A one-dimensional mixture of three Bose gases with contact repulsion

Spinless particles fill an infinite line, with ħ = 1, total density 1 and pair potentials λc δ(x − x′). We bound the ground-state energy per particle, E, at λ = 0.05, 0.2, 1 and 5.

Species | Density | Mass | c with A | c with B | c with C
A (boson) | 0.1 | 1 | 3 | 1 | 0
B (boson) | 0.1 | 1 | 1 | 3 | 2
C (boson) | 0.8 | 1 | 0 | 2 | 2

Bounds on E and e(γ) are rounded outwards (lower ones down, upper ones up). Gaps come from the printed numbers.

A Lieb–Liniger gas of density n, inverse mass μ and coupling g has the energy density μn³e(γ)/2, with γ = g/(μn). Here e rises from γ at weak coupling to π²/3, and is enclosed from its integral equation, at the unrounded γ. The lowest state of any symmetry is bosonic, so this is a lower bound for any set of species that share μ and g. Split H into such pieces, where the μ's of those that hold a species add to at most its 1/mass, and the g's of those that hold a pair to at most its λc. The pieces' energies add to a lower bound.

λ | Piece | n | μ | g | γ | e(γ) ≥ | Energy
0.05 | AB | 0.2 | 0.067 | 0.05 | 3.73 | 1.5274 | 0.000409
0.05 | BC | 0.9 | 0.933 | 0.1 | 0.119 | 0.10256 | 0.034878
0.05 | A | 0.1 | 0.933 | 0.1 | 1.07 | 0.67380 | 0.000314
So E ≥ 0.03560.
0.2 | BC | 0.9 | 1 | 0.4 | 0.444 | 0.33137 | 0.120784
0.2 | A | 0.1 | 1 | 0.6 | 6.00 | 1.9185 | 0.000959
So E ≥ 0.12174. Unused coupling: AB 0.2, BB 0.2.
1 | BC | 0.9 | 1 | 2 | 2.22 | 1.1249 | 0.41003
1 | A | 0.1 | 1 | 3 | 30.0 | 2.8933 | 0.00145
So E ≥ 0.4114. Unused coupling: AB 1, BB 1.
5 | BC | 0.9 | 1 | 10 | 11.1 | 2.3836 | 0.86882
5 | A | 0.1 | 1 | 15 | 150 | 3.2038 | 0.00160
So E ≥ 0.8704. Unused coupling: AB 5, BB 5.

From above, a group of species shares one Lieb–Liniger wavefunction, with μ averaged over its particles and g over its pairs. Groups that overlap are independent, and add the mean field λc n n′ for each two of their species. Separate domains divide the line; n is then the density inside one, and its energy is weighted by its share.

λ | Group | Domain (share) | n | μ | g | γ | e(γ) ≤ | Energy
0.05 | A | 1 (1) | 0.1 | 1 | 0.15 | 1.50 | 0.8624 | 0.000431
0.05 | BC | 1 (1) | 0.9 | 1 | 163/1620 | 0.112 | 0.09675 | 0.035265
Mean field adds 0.000500, so E ≤ 0.03620.
0.2 | A | 1 (1) | 0.1 | 1 | 0.6 | 6.00 | 1.9186 | 0.000959
0.2 | BC | 1 (1) | 0.9 | 1 | 163/405 | 0.447 | 0.33314 | 0.121430
Mean field adds 0.002000, so E ≤ 0.12439.
1 | A | 1 (1) | 0.1 | 1 | 3 | 30.0 | 2.8934 | 0.00145
1 | BC | 1 (1) | 0.9 | 1 | 163/81 | 2.24 | 1.1296 | 0.41174
Mean field adds 0.01000, so E ≤ 0.4232.
5 | A | 1 (0.88) | 5/44 | 1 | 15 | 132 | 3.1925 | 0.00206
5 | C | 1 (0.88) | 10/11 | 1 | 10 | 11.0 | 2.3771 | 0.78582
5 | B | 2 (0.12) | 5/6 | 1 | 15 | 18.0 | 2.6717 | 0.09277
So E ≤ 0.8807.

Method | λ = 0.05 | λ = 0.2 | λ = 1 | λ = 5
E ≥, pieces of one species (0.02 s per λ) | 0.02831 | 0.09560 | 0.3130 | 0.6332
E ≥, pieces of up to two species (0.05 s) | 0.03560 | 0.12174 | 0.4114 | 0.8704
E ≥, pieces of up to three species (0.05 s) | 0.03560 | 0.12174 | 0.4114 | 0.8704
E ≤, all independent | 0.03683 | 0.12962 | 0.4832 | 1.4833
E ≤, one group | 0.03707 | 0.13031 | 0.4668 | 1.0917
E ≤, all apart | 0.04726 | 0.16275 | 0.5527 | 1.1814
E ≤, best grouping | 0.03620 | 0.12439 | 0.4232 | 0.8807
best gap/upper bound | 1.7% | 2.1% | 2.8% | 1.2%